The ground-state spin of Fe₁₂ as a sawtooth ring of 6 triangles

All 12 sites are Fe³⁺ (s = 5/2). H = Σ J Sᵢ·Sⱼ over 18 bonds (model values, cm⁻¹):
J = 50 on 1–3, 1–11, 3–5, 5–7, 7–9, 9–11
J = 30 on 1–2, 1–12, 2–3, 3–4, 4–5, 5–6, 6–7, 7–8, 8–9, 9–10, 10–11, 11–12
Without diagonalizing, which total spin from 0 to 30 has the least energy E(S)? M is the total Sᶻ.

Bounds are rounded outwards (lower ones down, upper ones up). Differences and the percentage come from the printed bounds.

Lieb–Mattis fails on the loop 1–2–3–1, with its 3 antiferromagnetic bonds. A best collinear state turns 3, 7, 11 down and frustrates 1–2, 1–12, 4–5, 5–6, 8–9, 9–10, for an energy −4125 + 2×1125 = −1875 and |M| = 15. Others tie with it at |M| = 0, 5 and 10.

S(A) sums the spins on the sites A, and a ⊗ b → c gives the sizes of two spins and of their sum. In a coupled state Sᵢ acts as gᵢS(A) (projection theorem), with g = 1 at first. Joining A to B adds the energy K times the product S(A)·S(B), where K = Σ J gᵢgⱼ over the bonds between them:
  Align S(1,5,9) to 15/2: g = 1/3.
  Align S(2,4,6,8,10,12) to 15: g = 1/6.
  Align S(3,7,11) to 15/2: g = 1/3.
  S(1,5,9) with S(3,7,11), 15/2 ⊗ 15/2 → 4: product (20 − 63.75 − 63.75)/2 = −53.75, K = 6×50×(1/3)×(1/3) = 100/3, energy −5375/3; g scales by 1/2 and 1/2.
  S(1,3,5,7,9,11) with S(2,4,6,8,10,12), 4 ⊗ 15 → 11: product (132 − 20 − 240)/2 = −64, K = 12×30×(1/6)×(1/6) = 10, energy −640.
So min E ≤ −5375/3 − 640 = −7295/3, with S = 11. A matrix-product state certifies E(1) ≤ −2574.8. Any sector with a lower bound above that is out.

Split H − 150M into solvable pieces, whose minima add up to a lower bound. M′ is a piece's own M:
  10 S₁·S(3,11) is least at 5/2 ⊗ 5 → 5/2: 10×(−15) = −150; likewise S₃·S(1,5), S₅·S(3,7), S₇·S(5,9), S₉·S(7,11) and S₁₁·S(1,9)
  15 S(1,2,3)² − 75M′ is least at spin 3/2: 15×3.75 − 75×(3/2) = −56.25; likewise S(1,11,12)², S(3,4,5)², S(5,6,7)², S(7,8,9)² and S(9,10,11)²
Bonds in several pieces get their full J: 30 + 2×10 = 50 on 1–3 (and bonds equivalent by symmetry). The pieces' fields total 2×75 = 150 on 1, 3, 5, 7, 9, 11; 75 on 2, 4, 6, 8, 10, 12. The field missing on single spins costs at most 6×75×(5/2) = 1125. Subtract the squares' s(s+1) terms, 2362.5. The sum is −6×150 − 6×56.25 − 1125 − 2362.5 = −4725, so at M = S, E(S) ≥ −4725 + 150S. That reaches −2574.8 at S ≈ 14.33, and excludes S ≥ 15.

A moment bound minimizes ⟨H⟩ requiring only ⟨O†O⟩ ≥ 0 for spin polynomials O of a given degree (at degree 3, scalars and vectors on connected sites), and that S² acts as S(S+1) in the moments used. Optimality adds two facts about a sector's lowest state: ⟨[H, Sᵢ·Sⱼ×Sₖ]⟩ = 0, and ⟨[O, [H, O]]⟩ ≥ 0 for O = Σ c Sᵢ·Sⱼ. Certified bounds on E(S) (costs are for S = 1), with a dash where one wasn't run:
S | multiplets | degree 1 (9 moments, <0.1 s) ≥ | degree 2 (223, 0.2 s) ≥ | + optimality (223, 0.4 s) ≥ | + degree 3 (821, 1 s) ≥ | trial ≤
0 | 1,949,156 | −3097.6 | −2670.5 | −2660.0 | −2618.7 | −2572.3
1 | 5,696,691 | −3097.6 | −2670.7 | −2660.6 | −2619.0 | −2574.8
2 | 9,010,561 | −3097.6 | −2670.6 | −2661.2 | −2619.3 | −2565.6
3 | 1.2×10⁷ | −3097.6 | −2669.9 | −2661.3 | −2619.4 | −2571.5
4 | 1.3×10⁷ | −3097.6 | −2668.6 | −2660.7 | −2619.1 | −2574.5
5 | 1.4×10⁷ | −3097.6 | −2667.0 | −2659.4 | −2618.3 | −2573.6
6 | 1.5×10⁷ | −3097.6 | −2664.6 | −2657.5 | −2617.1 | −2568.8
7 | 1.4×10⁷ | −3097.6 | −2661.0 | −2654.3 | – | −2567.0
8 | 1.3×10⁷ | −3097.6 | −2656.4 | −2649.1 | – | −2562.7
9 | 1.1×10⁷ | −3097.6 | −2650.7 | −2641.1 | – | −2569.8
10 | 9,383,451 | −3097.6 | −2640.5 | −2628.8 | – | −2573.2
11 | 7,582,366 | −3097.6 | −2618.0 | −2607.0 | – | −2561.9
12 | 5,891,666 | −3097.5 | −2573.0 | – | – | –
13 | 4,401,891 | −3078.6 | −2499.3 | – | – | –
14 | 3,160,729 | −3026.3 | −2394.6 | – | – | –
The spins not listed are already excluded.

Degree 1 removes none; degree 2 removes S = 12, 13 and 14; optimality removes none; degree 3 removes none. E(1) is enclosed to 44.2 cm⁻¹ (1.7% of 2574.8). The bounds don't decide among S = 0 to 11. The trial energy for S = 4 is 0.3 cm⁻¹ above that for 1, and E(4) is enclosed to 44.6.

Uncertified mean ⟨Sᶻᵢ⟩ at M = S = 1 in the last relaxation (trial state in brackets): −0.07 (−0.06) on {1,3,5,7,9,11}, 0.24 (0.23) on {2,4,6,8,10,12}. Over all sites they add up to M, apart from rounding.